LiHe⁴⁺ at a bond length of 1 in a spheroidal cavity and in an electric field: a moment bootstrap for the energy, and which identities to add

An electron moves around two fixed nuclei on the z axis: A, of charge 3, at z = −0.5, and B, of charge 2, at z = 0.5. Its distances are a from A and b from B. An electric field of 8 is parallel to z. A hard wall confines it to a + b ≤ 4. E is the ground-state energy. In atomic units, without the constant Coulomb energy between A and B,
  H = −∇²/2 + V, with V = −3/a − 2/b + 8z.
A large variational calculation gives E ≈ −11.51665 (computed). The task is to prove a lower bound without a basis set.

Use the prolate spheroidal coordinates λ = a + b and μ = a − b, and let p = λ² − μ², so that 1 ≤ λ ≤ 4, −1 ≤ μ ≤ 1 and V = −10λ/p + 2μ/p + 4λμ. The lowest state is unique and has no nodes, so it is a function of λ and μ. With Δ = ∇²,
  |∇λ|² = 4(λ² − 1)/p, |∇μ|² = 4(1 − μ²)/p, ∇λ·∇μ = 0, Δλ = 8λ/p, Δμ = −8μ/p.

Let ψ be the lowest state, ⟨X⟩ the mean of X with weight |ψ|², and g = ∇ ln ψ. For any function f, ⟨f(H − E)⟩ = 0, which after integrating by parts reads
  ⟨f|g|²/2 + f(V − E) − Δf/4⟩ = 0.
For any vector field Y, integrating by parts gives
  ⟨Y·g + div Y/2⟩ = 0,
where div(h∇v) = ∇h·∇v + hΔv. Here Y and ∇f must stay bounded near the charges, have no jumps, and grow at most like a power, so that no boundary term is left. The bootstrap keeps a few of these identities, forgets that they come from a wave function, and allows any probability distribution of the configuration and of g that satisfies them. The bound is the lowest energy of any allowed distribution. An identity that this distribution already satisfies can't improve it alone. One that it violates may not either, if other distributions tie with it. To prove a bound, add the identities with multipliers, so that f and Y become sums. Completing the square in g gives
  ⟨f(V − E) − Δf/4 + div Y/2 − |Y|²/(2f)⟩ ≤ 0, provided that f ≥ 0.
So if the function in these brackets is nowhere negative with E₀ in place of E, then (E − E₀)⟨f⟩ ≥ 0, and E ≥ E₀. “Proved” means that this was verified rigorously for all configurations by Bernstein subdivision. Proved bounds are rounded down, and the gaps and their percentages come from the bounds and E as printed. Limits are for ε → 0⁺, and a vanishing probability can still add to a mean that is large there. The distributions are rounded, so they meet even the kept identities only to within about 3% of their terms.

Each round scans a list of 28 simple identities for single additions, taking each f with its matching Y. It also looks for groups, by adding all the identities up to some degree and, if they gain, dropping the least useful in turn. It sets aside additions that gain too little, are numerically doubtful, or would bring more than 6 new identities or 17 in all. Of the rest it keeps the one with the largest estimate of ln(old gap/new gap)/(n + 1), even if another has a better bound. Here n is the number of identities added, and the gap is to the computed E. Any other additions shown are picked afterwards, and only if their bounds are worse and don't nearly tie. The tests on the distributions also come afterwards, and play no part in the choice.

Start with (1) and (2):
  (1) f = 1: ⟨|g|²⟩/2 − 10⟨λ/p⟩ + 2⟨μ/p⟩ + 4⟨λμ⟩ − E = 0.
  (2) Y = ∇λ: ⟨∇λ·g⟩ + 4⟨λ/p⟩ = 0.
With f = 1 and Y = 3∇λ, E ≥ −34 is proved, which leaves a gap of 22 to the computed E.
The allowed distribution with the lowest energy is about this one (computed), which no wave function has:
  probability 1 at λ = 4, μ = −1 (at the wall, on the axis, 1.5 from A), with g = −3∇λ
  probability 5.5ε at λ = 1, μ = ε − 1 (at A), with g = −3∇λ

Round 1. Some of the candidate identities, tested on this distribution with E = −34:
  (3) f = λ: ⟨λ|g|²⟩/2 − 2⟨λ/p⟩ − 10⟨λ²/p⟩ + 2⟨λμ/p⟩ + 4⟨λ²μ⟩ − E⟨λ⟩ = 0.
    Here the left side is 72 − 6 − 38 − 6 − 64 + 136 ≈ 94.
  (4) Y = λ∇λ: ⟨λ∇λ·g⟩ + 6⟨λ²/p⟩ − 2⟨1/p⟩ = 0.
    Here the left side is −48.0 + 22.9 − 5.6 ≈ −30.7.
  (5) f = μ: ⟨μ|g|²⟩/2 + 2⟨μ/p⟩ − 10⟨λμ/p⟩ + 2⟨μ²/p⟩ + 4⟨λμ²⟩ − E⟨μ⟩ = 0.
    Here the left side is −18.0 − 5.6 + 30.2 + 5.6 + 16.0 − 34.0 ≈ −5.8.
  (6) Y = μ∇λ: ⟨μ∇λ·g⟩ + 4⟨λμ/p⟩ = 0.
    Here the left side is 12.0 − 12.1 ≈ −0.1.
  (7) Y = λμ∇μ: ⟨λμ∇μ·g⟩ + 2⟨λ/p⟩ − 6⟨λμ²/p⟩ = 0.
    Here the left side is 0 + 6.0 − 18.1 ≈ −12.1.
Adding identities to those kept so far would give (computed):
  (3) and (4): E ≥ −22.7
  (5) and (6): E ≥ −31.2
  (7): E ≥ −18.3
  (4): E ≥ −22.8
Keep (7). With f = 1 and Y = 1.13∇λ − 2λμ∇μ, E ≥ −18.4 is proved, which leaves a gap of 6.9.
The allowed distribution with the lowest energy is about this one (computed), which no wave function has:
  probability 0.81 at λ = 4, μ = −0.9 (at the wall, 1.6 from A), with g = −1.1∇λ − 7.2∇μ
  probability 0.19 at λ = 1, μ = −0.85 (between A and B, 0.075 from A), with g = −1.13∇λ − 1.7∇μ

Round 2. Some of the candidate identities, tested on this distribution with E = −18.4:
  (6) as above.
    Here the left side is 3.17 − 3.10 ≈ 0.07.
  (8) Y = ∇μ: ⟨∇μ·g⟩ − 4⟨μ/p⟩ = 0.
    Here the left side is −1.58 + 2.52 ≈ 0.94.
  (9) Y = λ²∇λ: ⟨λ²∇λ·g⟩ + 8⟨λ³/p⟩ − 4⟨λ/p⟩ = 0.
    Here the left side is −56.3 + 32.8 − 3.6 ≈ −27.1.
  (4) as above.
    Here the left side is −14.1 + 9.2 − 1.5 ≈ −6.4.
  (3) as above.
    Here the left side is 13.0 − 1.8 − 15.4 − 1.5 − 47.3 + 63.1 ≈ 10.1.
Adding identities to those kept so far would give (computed):
  (6): no gain (meaning under about 1% of what is left to gain)
  (8): E ≥ −17.9
  (9): E ≥ −17.6
  (4): E ≥ −17.4
  (4) and (9): E ≥ −14.5
  (3) and (4): E ≥ −17.2
Keep (4) and (9). With f = 1 and Y = (4.7 − 3.4λ + 0.6λ²)∇λ − 1.6λμ∇μ, E ≥ −14.6 is proved, which leaves a gap of 3.1.
The allowed distribution with the lowest energy is about this one (computed), which no wave function has:
  probability 0.59 at λ = 1.36, μ = −0.78 (0.29 from A), with g = −1.19∇λ − 1.7∇μ
  probability 0.41 at λ = 4, μ = −0.98 (at the wall, 1.5 from A), with g = −0.7∇λ − 6.27∇μ

Round 3. Some of the candidate identities, tested on this distribution with E = −14.6:
  (10) Y = λ³∇λ: ⟨λ³∇λ·g⟩ + 10⟨λ⁴/p⟩ − 6⟨λ²/p⟩ = 0.
    Here the left side is −78.1 + 86.1 − 7.9 ≈ 0.1.
  (3) as above.
    Here the left side is 5.0 − 1.5 − 13.2 − 1.2 − 29.1 + 35.7 ≈ −4.3.
  (11) Y = μ∇μ: ⟨μ∇μ·g⟩ + 2⟨1/p⟩ − 6⟨μ²/p⟩ = 0.
    Here the left side is 1.01 + 1.01 − 1.89 ≈ 0.13.
  (8) as above.
    Here the left side is −1.29 + 1.59 ≈ 0.30.
  (12) Y = λ²∇μ: ⟨λ²∇μ·g⟩ − 4⟨λ²μ/p⟩ = 0.
    Here the left side is −2.77 + 4.45 ≈ 1.68.
Adding identities to those kept so far would give (computed):
  (10): E ≥ −13.7
  (3): E ≥ −14.0
  (11): E ≥ −14.5
  (8): E ≥ −14.4
  (12): E ≥ −14.3
Keep (10). With f = 1 and Y = (2.07 + 0.2λ − 0.9λ² + 0.2λ³)∇λ − 1.6λμ∇μ, E ≥ −13.8 is proved, which leaves a gap of 2.3.

Round 4. Some of the candidate identities:
  (13) Y = λ∇μ: ⟨λ∇μ·g⟩ − 4⟨λμ/p⟩ = 0.
  (14) Y = μ²∇μ: ⟨μ²∇μ·g⟩ + 4⟨μ/p⟩ − 8⟨μ³/p⟩ = 0.
  (15) f = λ²: ⟨λ²|g|²⟩/2 + 2⟨1/p⟩ − 6⟨λ²/p⟩ − 10⟨λ³/p⟩ + 2⟨λ²μ/p⟩ + 4⟨λ³μ⟩ − E⟨λ²⟩ = 0.
Adding identities to those kept so far would give (computed):
  (11): no gain
  (12), (13), (14) and (15): E ≥ −12.93
  (8): E ≥ −13.71
Keep (12), (13), (14) and (15). Leaving one of them out would give, for example (computed):
  (12), (13) and (14) alone: E ≥ −13.58
  (13), (14) and (15) alone: E ≥ −13.45
With f = 1 − 0.052λ² and Y = (4.43 − 3.77λ + λ² − 0.08λ³)∇λ + (1.94λ − 0.53λ² − 0.78λμ − 0.9μ²)∇μ, E ≥ −12.97 is proved, which leaves a gap of 1.5.

Round 5. Some of the candidate identities:
  (16) Y = λ³∇μ: ⟨λ³∇μ·g⟩ − 4⟨λ³μ/p⟩ = 0.
  (17) f = λ³: ⟨λ³|g|²⟩/2 + 6⟨λ/p⟩ − 12⟨λ³/p⟩ − 10⟨λ⁴/p⟩ + 2⟨λ³μ/p⟩ + 4⟨λ⁴μ⟩ − E⟨λ³⟩ = 0.
Adding identities to those kept so far would give (computed):
  (3), (8), (11), (16) and (17): E ≥ −12.31
  (8): no gain
  (11): E ≥ −12.89
Keep (3), (8), (11), (16) and (17). Leaving one of them out would give, for example (computed):
  (3), (8), (11) and (16) alone: E ≥ −12.64
  (3), (8), (11) and (17) alone: E ≥ −12.76
With f = 1 − 0.8λ + 0.2992λ² − 0.04λ³ and Y = (1.3419 − 1.248λ + 0.393λ² − 0.04λ³)∇λ + (2.5 − 3.3λ − 0.6μ + 1.67λ² + 0.019λμ − 0.35μ² − 0.25λ³)∇μ, E ≥ −12.35 is proved, which leaves a gap of 0.83.
The allowed distribution with the lowest energy is about this one (computed), which no wave function has:
  probability 0.432 at λ = 3.3, μ = −1 (on the axis, 1.2 from A), with g = −0.36∇λ − 5.53∇μ
  probability 0.28 at λ = 2.43, μ = −0.74 (0.85 from A), with g = −0.22∇λ − 3.91∇μ
  probability 0.12 at λ = 1.56, μ = −0.76 (0.40 from A), with g = −0.61∇λ − 2.13∇μ
  probability 0.082 at λ = 4, μ = −0.78 (at the wall, 1.6 from A), with g = −2.86∇λ − 7.93∇μ
  probability 0.062 at λ = 1.4, μ = −1 (on the axis, 0.20 from A), with g = −0.716∇λ − 1.94∇μ
  probability 0.024 at λ = 1, μ = −0.5 (between A and B, 0.25 from A), with g = −0.973∇λ − 1.79∇μ
  probability 0.0068ε at λ = 1 + ε, μ = 1 (at B), with g = −0.973∇λ + 0.677∇μ

Round 6. Some of the candidate identities, tested on this distribution with E = −12.35:
  (5) as above.
    Here the left side is −2.3 − 0.4 + 4.3 + 0.4 + 8.8 − 10.7 ≈ 0.1.
  (6) as above.
    Here the left side is 1.85 − 1.74 ≈ 0.11.
  (18) Y = λ²μ∇λ: ⟨λ²μ∇λ·g⟩ + 8⟨λ³μ/p⟩ − 4⟨λμ/p⟩ = 0.
    Here the left side is 19.9 − 22.1 + 1.7 ≈ −0.5.
  (19) f = μ²: ⟨μ²|g|²⟩/2 − 2⟨1/p⟩ + 6⟨μ²/p⟩ − 10⟨λμ²/p⟩ + 2⟨μ³/p⟩ + 4⟨λμ³⟩ − E⟨μ²⟩ = 0.
    Here the left side is 1.76 − 0.53 + 1.13 − 3.87 − 0.32 − 8.12 + 9.54 ≈ −0.41.
  (20) Y = μ²∇λ: ⟨μ²∇λ·g⟩ + 4⟨λμ²/p⟩ = 0.
    Here the left side is −1.61 + 1.55 ≈ −0.06.
  (21) Y = λμ∇λ: ⟨λμ∇λ·g⟩ + 6⟨λ²μ/p⟩ − 2⟨μ/p⟩ = 0.
    Here the left side is 5.83 − 6.18 + 0.43 ≈ 0.08.
Adding identities to those kept so far would give (computed):
  (5) and (6): E ≥ −12.28
  (18): E ≥ −12.30
  (19) and (20): E ≥ −12.23
  (18) and (21): E ≥ −12.13
  (6): no gain
  (21): no gain
Keep (18) and (21). With f = 1 − 0.8λ + 0.301λ² − 0.04λ³ and Y = (1.139 − 0.644λ + 0.213λ² + 0.46λμ − 0.03λ³ − 0.12λ²μ)∇λ + (2.4 − 2.7λ − 0.3μ + 1.33λ² − 0.045λμ − 0.26μ² − 0.2λ³)∇μ, E ≥ −12.2 is proved, which leaves a gap of 0.68.

With 17 identities, the gap is 3.0% of the first one.